Matching powers in a factorization for a hindered plane rotor

(a) A plane rotor has H = −d²/dθ² + V with V = −63/32 − (9/8) cos θ − 2 cos 2θ − (3/8) cos 3θ − (1/32) cos 4θ, on 2π-periodic functions and in units of its rotational constant. E₀ is its lowest energy. Choose the factorization so as to cancel as much of V as possible. Does it give E₀ exactly?
(b) As in (a), with V = −2 − (3/4) cos θ − (17/8) cos 2θ − (3/4) cos 3θ − (1/8) cos 4θ.
(c) As in (a), with V = −75/32 − (3/8) cos θ − (21/8) cos 2θ − (9/8) cos 3θ − (9/32) cos 4θ.

Bounds are rounded outwards (lower ones down, upper ones up). Gaps and percentages come from the rounded numbers as printed.

(a) The ground state has no node, so work among states even in θ. With c = cos θ ∈ [−1, 1], V = −c⁴/4 − 3c³/2 − 15c²/4.

For real W(θ), integrating ‖ψ′ + Wψ‖² by parts gives H = A†A + U, with A = d/dθ + W and U = V + W′ − W². As A†A ≥ 0, E₀ ≥ inf U, and a number lies under U if the difference can be written with no negative term. Take W = (ac + b) sin θ, and cancel the coefficients in U of
  c⁴: a² − 1/4 = 0, take a = 1/2
  c³: 2ab − 3/2 = b − 3/2 = 0, so b = 3/2

With W = (c/2 + 3/2) sin θ,
  W′ = c² + 3c/2 − 1/2 and W² = −c⁴/4 − 3c³/2 − 2c² + 3c/2 + 9/4
  U = −3c²/4 − 11/4
  U + 7/2 = 3/4 − 3c²/4 = (3/4)(1 − c²) ≥ 0
so E₀ ≥ −7/2 = −3.5, though not with equality, as U isn't constant.

It pays to cancel less. For W = (7c/10 + 29/20) sin θ,
  W′ = 7c²/5 + 29c/20 − 7/10 and W² = −49c⁴/100 − 203c³/100 − 129c²/80 + 203c/100 + 841/400
  U = 6c⁴/25 + 53c³/100 − 59c²/80 − 29c/50 − 1121/400
  U + 169/50 = (c − 7/8)²(c + 1)(6c/25 + 71/100) + (1/32)(c − 83/80)² + 11/40960 ≥ 0
so E₀ ≥ −169/50 = −3.38.

Upper bound. The mean energy of any trial state is at least E₀. Take ψ = 1 + 2c, so that ψ′ = −2 sin θ. Averaging over the normalized measure, ⟨cⁿ⁺²⟩/⟨cⁿ⟩ = (n + 1)/(n + 2) and odd moments vanish, so ⟨c²⟩ = 1/2, ⟨c⁴⟩ = 3/8 and ⟨c⁶⟩ = 5/16. Then
  norm = ⟨4c² + 4c + 1⟩ = 2 + 1 = 3
  kinetic = ⟨−4c² + 4⟩ = −2 + 4 = 2
  potential = ⟨−c⁶ − 7c⁵ − 85c⁴/4 − 33c³/2 − 15c²/4⟩ = −5/16 − 255/32 − 15/8 = −325/32
and E₀ ≤ (2 − 325/32)/3 = −87/32 < −2.718.

A more flexible state does better. Take ψ = 1 + 4c + 4c², so that ψ′ = (−8c − 4) sin θ. With ⟨c⁸⟩ = 35/128 as well,
  norm = ⟨16c⁴ + 32c³ + 24c² + 8c + 1⟩ = 6 + 12 + 1 = 19
  kinetic = ⟨−64c⁴ − 64c³ + 48c² + 64c + 16⟩ = −24 + 24 + 16 = 16
  potential = ⟨−4c⁸ − 32c⁷ − 114c⁶ − 158c⁵ − 409c⁴/4 − 63c³/2 − 15c²/4⟩ = −35/32 − 285/8 − 1227/32 − 15/8 = −1231/16
and E₀ ≤ (16 − 1231/16)/19 = −975/304 < −3.207.

So −3.380 ≤ E₀ ≤ −3.207, a gap of 8.0% of the zero-point energy (2.17). Numerically (uncertified) E₀ ≈ −3.3321. On the same scale the lower bounds −3.500 and −3.380 miss it by 7.7% and 2.2%, and the upper bounds −2.718 and −3.207 by 28% and 5.8%.

(b) With c = cos θ ∈ [−1, 1], V = −c⁴ − 3c³ − 13c²/4 + 3c/2.

Take W = (ac + b) sin θ, and cancel the coefficients in U of
  c⁴: a² − 1 = 0, take a = 1
  c³: 2ab − 3 = 2b − 3 = 0, so b = 3/2

With W = (c + 3/2) sin θ,
  W′ = 2c² + 3c/2 − 1 and W² = −c⁴ − 3c³ − 5c²/4 + 3c + 9/4
  U = −13/4
is constant. A annihilates χ = exp(−∫W), and χ is smooth and bounded. So E₀ = −13/4 exactly.

For comparison: take ψ = 1 + 3c + 3c², so that ψ′ = (−6c − 3) sin θ. Averaging over the normalized measure, ⟨cⁿ⁺²⟩/⟨cⁿ⟩ = (n + 1)/(n + 2) and odd moments vanish, so ⟨c²⟩ = 1/2, ⟨c⁴⟩ = 3/8, ⟨c⁶⟩ = 5/16 and ⟨c⁸⟩ = 35/128. Then
  norm = ⟨9c⁴ + 18c³ + 15c² + 6c + 1⟩ = 27/8 + 15/2 + 1 = 95/8
  kinetic = ⟨−36c⁴ − 36c³ + 27c² + 36c + 9⟩ = −27/2 + 27/2 + 9 = 9
  potential = ⟨−9c⁸ − 45c⁷ − 393c⁶/4 − 96c⁵ − 163c⁴/4 + 23c²/4 + 3c/2⟩ = −315/128 − 1965/64 − 489/32 + 23/8 = −5833/128
and E₀ ≤ (9 − 5833/128)/(95/8) = −4681/1520 < −3.079. That is too high by 6.8% of the zero-point energy (2.50).

(c) With c = cos θ ∈ [−1, 1], V = −9c⁴/4 − 9c³/2 − 3c² + 3c.

Take W = (ac + b) sin θ, and cancel the coefficients in U of
  c⁴: a² − 9/4 = 0, take a = 3/2
  c³: 2ab − 9/2 = 3b − 9/2 = 0, so b = 3/2

With W = (3c/2 + 3/2) sin θ,
  W′ = 3c² + 3c/2 − 3/2 and W² = −9c⁴/4 − 9c³/2 + 9c/2 + 9/4
  U = −15/4
is constant. A annihilates χ = exp(−∫W), and χ is smooth and bounded. So E₀ = −15/4 exactly.

For comparison: take ψ = 1 + 3c + 4c², so that ψ′ = (−8c − 3) sin θ. Averaging over the normalized measure, ⟨cⁿ⁺²⟩/⟨cⁿ⟩ = (n + 1)/(n + 2) and odd moments vanish, so ⟨c²⟩ = 1/2, ⟨c⁴⟩ = 3/8, ⟨c⁶⟩ = 5/16 and ⟨c⁸⟩ = 35/128. Then
  norm = ⟨16c⁴ + 24c³ + 17c² + 6c + 1⟩ = 6 + 17/2 + 1 = 31/2
  kinetic = ⟨−64c⁴ − 48c³ + 55c² + 48c + 9⟩ = −24 + 55/2 + 9 = 25/2
  potential = ⟨−36c⁸ − 126c⁷ − 777c⁶/4 − 114c⁵ − 33c⁴/4 + 57c³/2 + 15c² + 3c⟩ = −315/32 − 3885/64 − 99/32 + 15/2 = −4233/64
and E₀ ≤ (25/2 − 4233/64)/(31/2) = −3433/992 < −3.4606. That is too high by 9.6% of the zero-point energy (3.00).